Moment hierarchy for the spin-1/2 XY model on the Cairo pentagonal lattice, J = (1, 1)

Spins 1/2 with Pauli matrices X, Y, Z sit on the infinite Cairo pentagonal lattice (the dual of the tiling 3².4.3.4). Its 2D cell has six sites (A1, A2, B1 to B4), and B2(0,−1) is B2 shifted by (0,−1) cells. Each cell's ten bonds form two symmetry classes:
class 1, J₁ = 1: A1–B1, A1–B2(0,−1), A1–B3, A1–B4, A2–B1(1,0), A2–B2, A2–B3, A2–B4(1,1) (making a connected net)
class 2, J₂ = 1: B1–B2, B3–B4(1,0) (making dimers)
H = Σ J (XᵢXⱼ + YᵢYⱼ) counts each bond once. Bound the ground-state energy per site, e.

Bounds and proved ranges are rounded outwards (lower ends down, upper ends up). Gaps and percentages come from the printed numbers.

Let t₁, t₂ be the means of ⟨XX + YY⟩ over each class. Then e = (4/3)t₁ + (1/3)t₂. Averaged over spin rotations about z, a bond has ⟨XX⟩ = ⟨YY⟩ = t/2. Squares give a first bound. Products are symmetrized, so that anticommuting strings cancel, and a string outside H is bounded by ±1.
Call A1 site 0 and B1, B3, B4, B2(0,−1) sites 1 to 4, with T₁ = X₀X₁+X₀X₂+X₀X₃+X₀X₄+Y₀Y₁+Y₀Y₂+Y₀Y₃+Y₀Y₄. For V = 6.3 + T₁,
  0 ≤ V² = 39.69 + 12.6 T₁ + T₁².
On average T₁ = 4t₁ and T₁² ≤ 40, so 50.4 t₁ ≥ −79.69.
Call B1 site 0 and A1, A2(−1,0), B2 sites 1 to 3, with T₁ = X₀X₁+X₀X₂+Y₀Y₁+Y₀Y₂ and T₂ = X₀X₃+Y₀Y₃. For V = 4 + 0.7 T₁ + T₂,
  0 ≤ V² = 16 + 5.6 T₁ + 8T₂ + 0.49 T₁² + 1.4 T₁T₂ + T₂².
On average T₁ = 2t₁, T₂ = t₂, T₁² ≤ 12, T₁T₂ ≤ 4 and T₂² ≤ 4, so 11.2 t₁ + 8t₂ ≥ −31.48.
Multiplying by 0.0172 and 1/24 and adding gives e ≥ −2.68234 + R, with the remainder R = −0.00022 t₁ (rounded away from zero). Since t₁ ≤ 2, R ≥ −0.00044. So e ≥ −2.6828.

Any state bounds e from above. These repeat a unit along the given cell vectors, perhaps with commuting or disjoint gates on top, so that interval arithmetic can evaluate them on the infinite lattice.
optimized unit | repeated by | e ≤
twelve unentangled spins | (1,1) (1,−1) | −1.2761
twelve spins with 20 commuting gates exp(−iθSᶻSᶻ), one a bond, in local axes | (1,1) (1,−1) | −1.4118
one 12-site cluster | (1,1) (1,−1) | −1.3948
one 12-site cluster joined by three 4-site gates | (1,1) (1,−1) | −1.4415

The matrix ⟨P†Q⟩ over any list of operators is positive semidefinite in every state. A ground state averaged over symmetries keeps its energy, so entries can be equated under translations and 8 point operations, and many vanish or coincide by spin symmetries and time reversal. Optimizing over the remaining entries, or moments, is a semidefinite program, whose dual certificate is verified in interval arithmetic. Lists are centred on A1 and B1, with 1 included, and reach is the sum of an operator's sites' distances from the centre, in bonds. For example, with A1, B1, B3, B4 as sites 0 to 3, the matrix's real part includes
P \ Q | X₀ | X₁ | X₂ | iZ₀Y₂ | iZ₀Y₃
X₀ | 1 | (1/2)t₁ | (1/2)t₁ | (1/2)t₁ | (1/2)t₁
X₁ | (1/2)t₁ | 1 | ⟨X₁X₂⟩ | 0 | 0
X₂ | (1/2)t₁ | ⟨X₁X₂⟩ | 1 | −⟨Z₀Z₂⟩ | 0
iZ₀Y₂ | (1/2)t₁ | 0 | −⟨Z₀Z₂⟩ | 1 | ⟨Y₂Y₃⟩
iZ₀Y₃ | (1/2)t₁ | 0 | 0 | ⟨Y₂Y₃⟩ | 1

rung | operators added (how many at each centre) | moments | e ≥ | relative gap to −1.4415 | uncertified t₁, t₂ | seconds
1 | X, Y, Z to reach 1 (15+12); H's own bond strings to reach 1 (8+6) | 12 | −2.3571 | 64% | −1.41, −1.41 | <0.1
2 | X, Y, Z to reach 3 (75+72); H's own bond strings to reach 5 (56+52) | 206 | −2.0218 | 40% | −1.15, −1.45 | 0.1
3 | other Pauli strings on bonds to reach 4 (112+98) | 466 | −1.6829 | 17% | −0.95, −1.25 | 0.3
4 | products of spins two steps apart to reach 2 (126+99) | 1185 | −1.6599 | 15% | −0.94, −1.21 | 1
5 | three-spin products to reach 2 (162+81) | 1350 | −1.6146 | 12% | −0.91, −1.21 | 2
6 | H's own bond strings to reach 6 (64+62); other Pauli strings on bonds to reach 6 (224+217); products of spins two steps apart to reach 5 (522+486); three-spin products to reach 3 (378+297) | 6653 | −1.5599 | 8.2% | −0.87, −1.18 | 80
Three-spin products live on connected triples.

Starting from rung 5's −1.6146, each group of operators is either dropped or extended by one shell, and the extensions' gains were used to choose rung 6:
operators | e ≥ if dropped | next reach (how many) | moments | e ≥ if extended
X, Y, Z | −1.6247 | 4 (123+117) | 1918 | −1.6131
H's own bond strings | −1.6265 | 6 (64+62) | 1440 | −1.6134
other Pauli strings on bonds | −1.6377 | 5 (196+182) | 2005 | −1.6036
products of spins two steps apart | −1.6500 | 3 (198+153) | 1711 | −1.5989
three-spin products | −1.6599 | 3 (378+297) | 1688 | −1.5900
Dropping three-spin products costs most, 0.0453 or 26% of that rung's gap. Of the extensions that were run, that of three-spin products gains most, 0.0246 or 14% of that rung's gap.

Rung 6 raises the −2.6828 worked out above to −1.5599, with a separate certificate that isn't printed. So −1.5599 ≤ e ≤ −1.4415, which is 0.1654 to 0.2838 below the unentangled state's −1.2761. Diagonalizing 12 sites with periods (1,1) (1,−1) gives an uncertified −1.5311. Minimizing and maximizing a mean under rung 5 and e ≤ −1.4415 bounds it too.
symmetry-averaged mean | rung 6, uncertified | best trial state | proved range
t₁ | −0.874 | −0.752 | −1.093 to −0.650
t₂ | −1.183 | −1.315 | −1.724 to 0.045
XX on A1–B2 (2 steps) | 0.207 | not run | −0.210 to 0.417
XX on A1–A2 (2 steps) | 0.085 | not run | −0.165 to 0.400
XX on A1–B1(1,0) (3 steps) | 0.069 | not run | −0.535 to 0.495
XX on A1–A1(1,0) (3 steps) | −0.248 | not run | −0.752 to 0.417
XX on A1–B1(−1,0) (4 steps) | 0.255 | not run | not run

At other values of J₂, rung 5 and a state with commuting gates, its repeating unit and angles chosen afresh for each row, give these bounds, beside the rung's uncertified means:
J₂ | e ≥ | e ≤ | relative gap | t₁ | t₂ | XX on A1–B2
0.25 | −1.4818 | −1.4214 | 4.2% | −1.15 | 0.68 | −0.37
0.5 | −1.4517 | −1.3500 | 7.5% | −1.05 | −0.32 | −0.06
0.75 | −1.5192 | −1.3108 | 16% | −0.94 | −1.06 | 0.17
1.25 | −1.7187 | −1.5194 | 13% | −0.89 | −1.29 | 0.25
1.5 | −1.8294 | −1.6332 | 12% | −0.86 | −1.36 | 0.27
2 | −2.0683 | −1.8769 | 10% | −0.80 | −1.50 | 0.30